A waveguide of width 2 with two bulges

x | 0 | 3 | 7 | 9 | 12 | 13 | 15 | 21 | 27
ceiling | 2 | 4 | 2 | 2 | 4 | 3 | 5 | 4 | 2
floor | 0 | 1 | 0 | 1 | 2 | 0 | 1 | 1 | 0

Two hard walls run straight between these heights, and level beyond them. Bound the eigenvalues λₙ of −∇² below the continuum.

Bounds are rounded outwards (lower ones down, upper ones up), and all levels with the potential V are rounded down. Gaps and percentages come from the printed numbers, and those over 300% keep two significant digits.

The continuum's edge is π²/4 = 2.467401. A cross-section of width w costs at least V = π²/w², so the lowest level of −f″ + Vf is a lower bound. Trial states f(x) times the local transverse ground state instead see W = V + (π²(a² + ab + b²)/3 + (a − b)²/4)/w², where a and b are the floor's and ceiling's slopes. So every level of −f″ + Wf is an upper bound (Born–Huang).

x | w | a, b | Ww²
0 to 3 | 2 to 3 | 1/3, 2/3 | 34π²/27 + 1/36 = 12.46
3 to 7 | 3 to 2 | −1/4, −1/2 | 55π²/48 + 1/64 = 11.32
7 to 9 | 2 to 1 | 1/2, 0 | 13π²/12 + 1/16 = 10.75
9 to 12 | 1 to 2 | 1/3, 2/3 | 34π²/27 + 1/36 = 12.46
12 to 13 | 2 to 3 | −2, −1 | 10π²/3 + 1/4 = 33.15
13 to 15 | 3 to 4 | 1/2, 1 | 19π²/12 + 1/16 = 15.69
15 to 21 | 4 to 3 | 0, −1/6 | 109π²/108 + 1/144 = 9.968
21 to 27 | 3 to 2 | −1/6, −1/3 | 115π²/108 + 1/144 = 10.52

At the energy edge − κ², the solution that decays on the left starts with f′/f = κ. By Sturm, a level lies lower exactly if f has a node or ends with f′/f < −κ. In unit steps, integrate with each step's least V at κ = 1.3, and with its largest W at κ = 1.2. The integration carries unrounded values.

to x | w there | least V | f′/f | largest W | f′/f
1 | 7/3 | 1.813 | 1.050 | 3.114 | 1.430
2 | 8/3 | 1.388 | 0.831 | 2.288 | 1.152
3 | 3 | 1.097 | 0.639 | 1.752 | 0.899
4 | 11/4 | 1.097 | 0.588 | 1.497 | 0.734
5 | 5/2 | 1.305 | 0.691 | 1.812 | 0.858
6 | 9/4 | 1.579 | 0.858 | 2.237 | 1.070
7 | 2 | 1.950 | 1.054 | 2.831 | 1.322
8 | 3/2 | 2.467 | 1.280 | 4.780 | 1.922
9 | 1 | 4.386 | 1.883 | 10.755 | 3.116
10 | 4/3 | 5.552 | 2.181 | 12.456 | 3.380
11 | 5/3 | 3.553 | 1.682 | 7.007 | 2.451
12 | 2 | 2.467 | 1.325 | 4.484 | 1.872
13 | 3 | 1.097 | 0.734 | 8.287 | 2.690
14 | 7/2 | 0.806 | 0.441 | 1.743 | 1.026
15 | 4 | 0.617 | 0.185 | 1.281 | 0.647
16 | 23/6 | 0.617 | 0.013 | 0.678 | 0.145
17 | 11/3 | 0.672 | −0.096 | 0.741 | −0.148
18 | 7/2 | 0.734 | −0.154 | 0.814 | −0.451
19 | 10/3 | 0.806 | −0.149 | 0.897 | −1.111
20 | 19/6 | 0.888 | −0.049 | 0.994 | node
21 | 3 | 0.984 | 0.151 | 1.108 | –
22 | 17/6 | 1.097 | 0.387 | 1.310 | –
23 | 8/3 | 1.229 | 0.584 | 1.479 | –
24 | 5/2 | 1.388 | 0.735 | 1.683 | –
25 | 7/3 | 1.579 | 0.867 | 1.932 | –
26 | 13/6 | 1.813 | 0.996 | 2.240 | –
27 | 2 | 2.102 | 1.135 | 2.629 | –

The first ends above −1.3 with no node, so no level is below 0.7774. The second has a node, so λ₁ ≤ 1.028. These and finer steps give these levels, where with V only the first is a bound:

step | levels with V | with W
1 | 0.7991, 1.106, 1.405, 1.413, 1.730, 2.009, 2.061, 2.3930 | 0.9674, 1.364, 1.774, 1.987, 2.173
1/4 | 0.8343, 1.157, 1.479, 1.492, 1.811, 2.142, 2.154, 2.46623 | 0.9277, 1.307, 1.698, 1.829, 2.079, 2.4466
1/32 | 0.8457, 1.173, 1.500, 1.522, 1.837, 2.184, 2.184 | 0.9173, 1.292, 1.678, 1.791, 2.054, 2.4232

Cutting off a lead 1.5 widths down with a Robin wall of coefficient κ leaves a tail that costs at least its threshold minus κ². So λₙ is at least the smaller of that and the cut region's n-th level, which finite elements bound by Lehmann–Goerisch. The same functions, with tails that decay at the rate κ, give upper bounds. Binding is the edge minus the upper bound.

n | κ | lower | upper | binding/edge | gap/binding
1 | 1.252 | 0.898821 | 0.898822 | 63.6% | 6.4×10⁻⁵%
2 | 1.098 | 1.26042 | 1.26043 | 48.9% | 0.00083%
3 | 0.9159 | 1.62825 | 1.62826 | 34.0% | 0.0012%
4 | 0.8696 | 1.71102 | 1.71103 | 30.7% | 0.0013%
5 | 0.7025 | 1.97372 | 1.97374 | 20.0% | 0.0041%
6 | 0.3942 | 2.31189 | 2.31190 | 6.30% | 0.0064%
7 | 0.2003 | 2.42724 | 2.42726 | 1.63% | 0.050%

Neumann cuts at x = 0 and 27 leave level 8 at or above 2.613, so exactly seven levels lie below the edge. Of the binding energies of the first seven, in steps of 1/32, V gives 103%, 107%, 115%, 125%, 128%, 182% and 710%, and W gives 99%, 97%, 94%, 89%, 84%, 28% and nothing.